An off-centre donor in a parabolic well

The confinement has ω_z = 0.25. In effective atomic units and without spin, H = ½p² + 0.03125(z − 2)² − 1/r. Enclose E, the second level with L_z = m = 0, in the 3D continuum.

Bounds, including intermediate ones, are rounded outwards (lower ones down, upper ones up). Gaps and percentages come from the printed numbers.

Expanded, H = H₀ − 1/r with H₀ = ½p² + 0.03125z² − 0.125z + 0.125. Its spectrum in the sector starts at E₀ = 0.5·0.25 = 0.125.

Dropping the harmonic terms leaves the Coulomb level n = 2, so E ≥ −1/8. Giving 0.43p² to the attraction puts its level n = 2 at −0.125/0.86. Then H₀ − 0.43p² starts at 0.125·√0.14 ≥ 0.0467. Together, E ≥ −0.0987.

To prove E ≥ ε, show that H − ε has at most one negative eigenvalue. For a share t of the kinetic energy, write H − ε = [t(p² + λ²)/2 − 1/r] + W. The bracket is diagonal in the Sturmians, which are Coulomb functions with the common exponent λ and ⟨1/r⟩ = 1. Its entries are tλn − 1, with n = radial nodes + ℓ + 1, so only the first few are negative. If W ≥ 0, then W ≥ WP(PWP)⁻¹PW for any projector P (Aronszajn), and with P on a few Sturmians that leaves a finite matrix.

Now P takes all Sturmians with n ≤ N. The upper bound is Rayleigh–Ritz's in the same shells, with its own λ, and both are checked in interval arithmetic.
N | functions | λ | t | lower | upper | gap/binding | seconds, given λ
2 | 3 | 0.75 | 0.56 | −0.078 | 0.038 | 0.77 | 0.01
3 | 6 | 0.7 | 0.53 | −0.045 | 0.015 | 0.40 | 0.02
5 | 15 | 0.7 | 0.49 | −0.0315 | −0.0168 | 0.098 | 0.02
7 | 28 | 0.8 | 0.39 | −0.0273 | −0.0230 | 0.029 | 0.03
10 | 55 | 1 | 0.265 | −0.02550 | −0.02483 | 0.0045 | 0.06
14 | 105 | 1.2 | 0.19 | −0.025079 | −0.025016 | 4.2e-4 | 0.05
20 | 210 | 1.2 | 0.19 | −0.0250346 | −0.02503261 | 1.3e-5 | 0.1
28 | 406 | 1.5 | 0.126 | −0.025032975 | −0.025032952 | 1.5e-7 | 0.6
The binding energy obeys 0.150032952 ≤ E₀ − E ≤ 0.150032975, and relative gaps use its lower end. The earlier lower bounds fall short of the best upper one by 67% (free atom) and 49% (shared kinetic energy).

Keeping only the lowest angular momenta, at N = 20 and the same λ, with t searched afresh:
max ℓ | its weight in ψ at N = 28 (uncertified) | lower | upper
0 | 0.5756 | −0.16 | 0.23
1 | 0.2950 | −0.104 | 0.012
2 | 0.0427 | −0.045 | 0.005
3 | 0.0690 | −0.036 | −0.0165
4 | 0.0029 | −0.0308 | −0.0182

The best Ritz function's moments (uncertified) are ⟨1/r⟩ ≈ 0.331, ⟨x² + y²⟩ ≈ 22.4, ⟨z²⟩ ≈ 6.21 and ⟨z⟩ ≈ 1.99.

Other levels, bounded the same way:
sector | level | lower | upper | level − E ≥ | ≤
m = 1 | 1 | −0.01767 | −0.01766 | 0.00736 | 0.00738
m = 2 | 1 | 0.05588 | 0.05592 | 0.08091 | 0.08096
m = 0 | 1 | −0.36963 | −0.36962 | −0.34460 | −0.34458

Varying the offset, which leaves E₀ the same:
offset | binding at least | at most
0.2 | 0.14205 | 0.14206
1.2 | 0.14737 | 0.14738
2 | 0.15003 | 0.15004
2.6 | 0.14681 | 0.14682
So the binding energy isn't monotonic in it.